Ground-state conditions on ⟨Z⟩ for the spin-1/2 XY model in a field on the breathing pyrochlore lattice, J = (1, 0.5), h = 1.2

Spins 1/2 with Pauli matrices X, Y, Z sit on the infinite breathing pyrochlore lattice. Its 3D cell has four sites (A1 to A4), and A2(0,0,1) is A2 shifted by (0,0,1) cells. Each cell's twelve bonds form two symmetry classes:
class 1, J₁ = 1: A1–A2, A1–A3, A1–A4, A2–A3, A2–A4, A3–A4 (making tetrahedra)
class 2, J₂ = 0.5: A1–A2(0,0,1), A1–A3(0,−1,0), A1–A4(−1,0,0), A2–A3(0,−1,−1), A2–A4(−1,0,−1), A3–A4(−1,1,0) (making tetrahedra)
H = Σ J (XᵢXⱼ + YᵢYⱼ) − h Σ Zᵢ counts each bond once, with h = 1.2. Bound m, the mean of ⟨Z⟩ over the sites, from both sides, for every periodic state that has the least energy per site, e.

Bounds and ranges are rounded outwards (lower ends down, upper ends up), and a tiny safety margin can shift even round values. Widths and percentages come from the printed numbers.

Let t₁, t₂ be the means of ⟨XX + YY⟩ over each class and m that of ⟨Z⟩ over the sites. Then e = 1.5 t₁ + 0.75 t₂ − 1.2 m. Averaged over spin rotations about z, a bond has ⟨XX⟩ = ⟨YY⟩ = t/2. A ground state is stationary, ⟨[H, O]⟩ = 0 for any local O. It is also stable, ⟨P†[H, P]⟩ ≥ 0, as no local operator P can lower its energy (Bratteli–Kishimoto–Robinson). Both conditions are linear in the state, so they survive averaging over symmetries.

Call A1 site 0 and its neighbours A2, A3, A4, A2(0,0,1), A3(0,−1,0), A4(−1,0,0) sites 1 to 6. Then
  [H, X₀]/2i = −1.2 Y₀ − Z₀Y₁ − Z₀Y₂ − Z₀Y₃ − 0.5 Z₀Y₄ − 0.5 Z₀Y₅ − 0.5 Z₀Y₆
  [H, Y₀]/2i = 1.2 X₀ + Z₀X₁ + Z₀X₂ + Z₀X₃ + 0.5 Z₀X₄ + 0.5 Z₀X₅ + 0.5 Z₀X₆
For P = aX₀ + ibY₀, stability reads a²(1.2 m − 1.5 t₁ − 0.75 t₂) + 2ab(−1.2) + b²(1.2 m − 1.5 t₁ − 0.75 t₂) ≥ 0 for all real a and b. In particular a = ±b gives 2.4 m − 3t₁ − 1.5 t₂ − 2.4 ≥ 0 and 2.4 m − 3t₁ − 1.5 t₂ + 2.4 ≥ 0.

Any state bounds e from above. These repeat a unit along the given cell vectors, perhaps with commuting or disjoint gates on top, so that interval arithmetic can evaluate them on the infinite lattice.
optimized unit | repeated by | e ≤
four unentangled spins | (1,0,0) (0,1,0) (0,0,1) | −1.23 + 10⁻⁶
four spins with 12 commuting gates exp(−iθSᶻSᶻ), one a bond, in local axes | (1,0,0) (0,1,0) (0,0,1) | −1.2765
one 16-site cluster | (1,1,1) (1,−1,1) (1,−1,−1) | −1.2803
one 16-site cluster joined by four 4-site gates | (1,0,2) (1,0,0) (1,−2,0) | −1.2935

The matrix ⟨P†Q⟩ over any list of operators is positive semidefinite in every state. A ground state averaged over symmetries keeps its energy, so entries can be equated under translations and 24 point operations, and many vanish or coincide by spin symmetries and time reversal. Optimizing over the remaining entries, or moments, is a semidefinite program, whose dual certificate is verified in interval arithmetic. The list is centred on A1, with 1 included, and reach is the sum of an operator's sites' distances from the centre, in bonds. This positivity uses X, Y, Z to reach 2 (75); H's own bond strings to reach 2 (24); other Pauli strings on bonds to reach 2 (84); products of spins two steps apart to reach 2 (243). Stability uses X, Y, Z to reach 2 (75); bond strings to reach 1 (54). The equations come from those short products O of two listed operators whose commutator needs no new moment. Each row minimizes and maximizes m, and also e where no trial energy is assumed.
row | constraints | moments | equations | m | width, of the possible 2 | e | seconds for m
1 | positivity, and e at most the unentangled state's | 701 | 0 | −0.005 to 0.901 | 45% | ≥ −1.3983 | 2
2 | positivity, and e at most the best trial state's | 701 | 0 | 0.056 to 0.689 | 32% | ≥ −1.3983 | 2
3 | positivity and stationarity, with no trial state | 701 | 8 | −1.000 to 1.000 | 100% | −1.3982 to 2.6306 | 2
4 | row 3, and stability for P on one site | 701 | 8 | −0.028 to 1.000 | 51% | −1.3982 to −1.1999 | 2
5 | row 3, and stability for sums of one-site operators | 811 | 19 | 0.021 to 0.921 | 45% | −1.3982 to −1.1999 | 3
6 | row 5, with bond strings in those sums | 1044 | 57 | 0.065 to 0.864 | 40% | −1.3982 to −1.1999 | 4
7 | row 6 without stationarity | 1044 | 0 | 0.065 to 0.864 | 40% | −1.3982 to −1.1999 | 4
8 | row 6, and e at most the best trial state's | 1044 | 57 | 0.069 to 0.689 | 31% | ≥ −1.3982 | 3
9 | row 8 with longer lists | 3530 | 167 | 0.132 to 0.689 | 28% | ≥ −1.3761 | 59

A row inherits any bound of a row whose constraints it includes, where that is tighter than its own solve gave. Row 9 takes X, Y, Z to reach 3 (219); H's own bond strings to reach 4 (96); other Pauli strings on bonds to reach 3 (210) for positivity and X, Y, Z to reach 3 (219) for stability. The trial energy alone (row 2) leaves a window of 0.633, stability and stationarity alone (row 6) leave 0.799, and together (row 8) they leave 0.62. With no wavefunction at all, the conditions prove e ≤ −1.1999, which is weaker than even the unentangled state.

The rows' certificates aren't printed. Row 9 gives the best lower bound on e, and a trial state the best upper one. So −1.3761 ≤ e ≤ −1.2935, which is 0.0635 to 0.1461 below the unentangled state's −1.23. Diagonalizing 16 sites with periods (1,1,1) (1,−1,1) (1,−1,−1) gives an uncertified −1.3500.
The result is 0.132 ≤ m ≤ 0.689, from row 9. The unentangled state has 0.800, which is ruled out, and the best trial state has 0.515. Row 8 also bounds other symmetry-averaged means:
mean | proved range
t₁ | −0.600 to −0.207
t₂ | −0.518 to −0.207
XX on A1–A2(−1,0,0) (2 steps apart) | −0.163 to 0.224
XX on A1–A1(1,0,0) (2 steps apart) | −0.277 to 0.473
XX on A1–A1(1,−1,0) (3 steps apart) | −0.396 to 0.629
XX on A1–A2(1,−1,0) (3 steps apart) | −0.421 to 0.411

At other fields, row 6 needs no trial state to give:
h | m | e | width of e's range, relative to its lower end
0.45 | −0.192 to 0.540 | −1.2526 to −0.6827 | 45%
0.7 | −0.113 to 0.634 | −1.2800 to −0.8008 | 37%
0.95 | −0.041 to 0.745 | −1.3260 to −0.9582 | 28%
1.45 | 0.272 to 1.000 | −1.4831 to −1.4499 | 2.2%
2.2 | 0.999 to 1.000 | −2.2003 to −2.1996 | 0.032%
The row for h = 1.7 is left out, as the solver stopped short there.